Electrons at fillings 1/7, 3/10 and 4/9 of the n = 1 Landau level, with Rytova–Keldysh screening

Spin-polarized electrons on the infinite plane are confined to the n = 1 Landau level, with ν particles per flux quantum. Lengths are in magnetic lengths ℓ, and energies in e²/ℓ. The sheet is polarizable, with screening length 0.5. The pair potential is v(r) = ∫₀^∞ exp(−z) dz/√(r² + 0.25z²), with transform v̂(k) = 2π/(k(1 + 0.5k)). The level's form factor is F = 1 − (1/2)x, with x = k². We bound ε, the least interaction energy per particle less the uniform mean field, in this projected model.

Bounds are rounded outwards: lower ones and their terms down, and upper ones (the trial states' energies) up. Gaps and percentages come from the printed numbers.

The guiding centres Rⱼ have a structure factor s = ⟨|Σⱼ exp(ik·Rⱼ)|²⟩/N ≥ 0, averaged over angles and without the mean density's peak. Write x = k² and [f] = ∫s f exp(−x/2) dx. A particle has on average aₘ = 2ν − 2(−1)ᵐ + [Lₘ] ≥ 0 partners of relative angular momentum m, with Laguerre's Lₘ(x). The statistics make aₘ = 0 for even m. With U = (1 − (1/2)x)² v̂/(4π), ε = ε₀ + [U]/2, where ε₀ = −½∫U exp(−x/2) dx = −0.34021, rounded down. Since s ≥ 0, any W ≤ U has [W] ≤ [U]. A certificate is a W whose moment the constraints bound from below. Interval arithmetic proves each inequality for all x > 0.

Those are the pair constraints. For three-fermion operators O, ⟨O†O + OO†⟩ ≥ 0 gives matrix conditions on the same unknowns. T2 is for a pair with odd m and a hole with angular momentum j about it, up to some m + j. Its diagonal is aₘ/4 + [ψ] ≥ 1, where ψ = 2(i!/(i + l)!) xˡ Lᵢ⁽ˡ⁾(x)² exp(−x/2), i = min(m, j) and l = |m − j|. T1 is for three particles, up to some total angular momentum, and starts with 3a₁ + a₃ ≥ 16 − 16/(3ν).

ν = 1/7.
W = 0.159L₀ + 0.076L₁ + 0.09L₂ + 0.037L₃ + 0.014L₄ + 0.005L₅ = 0.381 − 0.448x + 0.335x²/2 − 0.143x³/6 + 0.039x⁴/24 − 0.005x⁵/120 ≤ U

x | 0.5 | 1.3 | 2 | 5.1 | 7 | 13.1
U | 0.2939 | 0.0342 | 0 | 0.2498 | 0.5085 | 1.514
W | 0.1960 | 0.0338 | −0.0110 | 0.2469 | 0.4790 | 1.459

So [W] = 0.29 − 0.762ν + 0.076a₁ + 0.037a₃ + 0.005a₅, and ε ≥ −0.34021 + 0.09057 = −0.24964.

ν = 3/10. Use T2 for m = 1 and j = 2, with ψ = x(2 − x)² exp(−x/2). The optimum with pair constraints alone violates it, with a₁/4 + [ψ] = 0.909.
W = 0.0412L₀ + 0.005725L₁ + 0.0343L₂ + 0.0038L₃ + 0.0229ψ = 0.085025 − 0.085725x + 0.0457x²/2 − 0.0038x³/6 + 0.0229ψ ≤ U

x | 0.5 | 1 | 1.9 | 4 | 7.1 | 12.2
U | 0.2939 | 0.0833 | 0.0005 | 0.1250 | 0.5232 | 1.356
W | 0.0679 | 0.0354 | 0.0005 | 0.1168 | 0.5230 | 1.355

So [W] = 0.15485 − 0.17005ν + 0.0038a₃ + 0.0229(a₁/4 + [ψ] − 1), and ε ≥ −0.34021 + 0.05191 = −0.28830.

ν = 4/9. Use T2 for m = 1 and j = 2, with ψ = x(2 − x)² exp(−x/2). The optimum with pair constraints alone violates it, with a₁/4 + [ψ] = 0.690.
W = 0.0502L₀ + 0.01465L₁ + 0.036L₂ + 0.004L₃ + 0.0274ψ = 0.10485 − 0.09865x + 0.048x²/2 − 0.004x³/6 + 0.0274ψ ≤ U

x | 0.5 | 1 | 1.7 | 4 | 7 | 12.7
U | 0.2939 | 0.0833 | 0.0052 | 0.1250 | 0.5085 | 1.444
W | 0.0854 | 0.0462 | 0.0050 | 0.1109 | 0.5064 | 1.427

So [W] = 0.0797 + 0.0014a₃ + 0.0274(a₁/4 + [ψ] − 1) + 0.0026(3a₁ + a₃ − 4), and ε ≥ −0.34021 + 0.03985 = −0.30036.

Upper bounds come from Hartree–Fock states. Uniform occupation gives νε₀, and each density wave adds its direct energy less its exchange.

State | ν = 1/7 | ν = 3/10 | ν = 4/9
uniform occupation | −0.0486 | −0.1020 | −0.1512
stripes | −0.1955 (period 6.1) | −0.2434 (period 5.1) | −0.2681 (period 5.1)
triangular Wigner crystal | −0.2304 | −0.2602 | −0.2686
triangular crystal of 2-particle bubbles | −0.1613 | −0.2499 | −0.2747
triangular crystal of 3-particle bubbles | – | −0.2163 | −0.2659

Optimized lower bounds follow, first from the pair constraints up to a given m, and last with one group of them left out.

Constraints | ν = 1/7 | ν = 3/10 | ν = 4/9 | Time
s ≥ 0 alone | −0.3403 | −0.3403 | −0.3403 | –
m ≤ 1 | −0.3403 | −0.3403 | −0.3403 | 0.04 s
m ≤ 3 | −0.2660 | −0.2907 | −0.3043 | 0.05 s
m ≤ 5 | −0.2484 | −0.2898 | −0.3042 | 0.07 s
m ≤ 7 | −0.2425 | −0.2891 | −0.3041 | 0.07 s
m ≤ 11 | −0.2403 | −0.2889 | −0.3038 | 0.09 s
m ≤ 15 | −0.2403 | −0.2886 | −0.3038 | 0.1 s
m ≤ 19 | −0.2402 | −0.2886 | −0.3038 | 0.1 s
pairs and T1 to 15 | −0.2402 | −0.2886 | −0.2984 | 0.2 s
pairs and T2 to 4 | −0.2402 | −0.2880 | −0.3000 | 0.2 s
pairs and T2 to 10 | −0.2402 | −0.2831 | −0.2951 | 0.4 s
pairs and T1 to 15 and T2 to 16 | −0.2400 | −0.2800 | −0.2926 | 1.4 s
m ≤ 19 without the statistics' zeros | −0.2402 | −0.2891 | −0.3040 | –
m ≤ 19 without aₘ ≥ 0 | −0.2870 | −0.2967 | −0.3057 | –

With gaps relative to the best trial state's gain over uniform occupation:
At ν = 1/7, −0.2400 ≤ ε ≤ −0.2304 (5.3%); T1 and T2 close 2.0% of the gap that pairs leave.
At ν = 3/10, −0.2800 ≤ ε ≤ −0.2602 (13%); T1 and T2 close 30% of the gap that pairs leave.
At ν = 4/9, −0.2926 ≤ ε ≤ −0.2747 (14%); T1 and T2 close 38% of the gap that pairs leave.

The first amplitudes at the relaxations' optima are uncertified, and 0 means under 0.0005.

m | 1 | 3 | 5 | 7
pseudopotential Vₘ | 0.390 | 0.299 | 0.228 | 0.191
ν = 1/7: aₘ with pair constraints | 0 | 0 | 0 | 0
with T1 and T2 | 0 | 0 | 0 | 0
in the best trial state | 0 | 0.01 | 0.10 | 0.39
ν = 3/10: aₘ with pair constraints | 0 | 0 | 3.73 | 2.56
with T1 and T2 | 0.35 | 0 | 2.71 | 1.30
in the best trial state | 0.17 | 1.04 | 1.92 | 1.68
ν = 4/9: aₘ with pair constraints | 1.01 | 0 | 5.18 | 1.70
with T1 and T2 | 1.19 | 0.63 | 3.03 | 1.91
in the best trial state | 1.26 | 1.22 | 1.97 | 2.29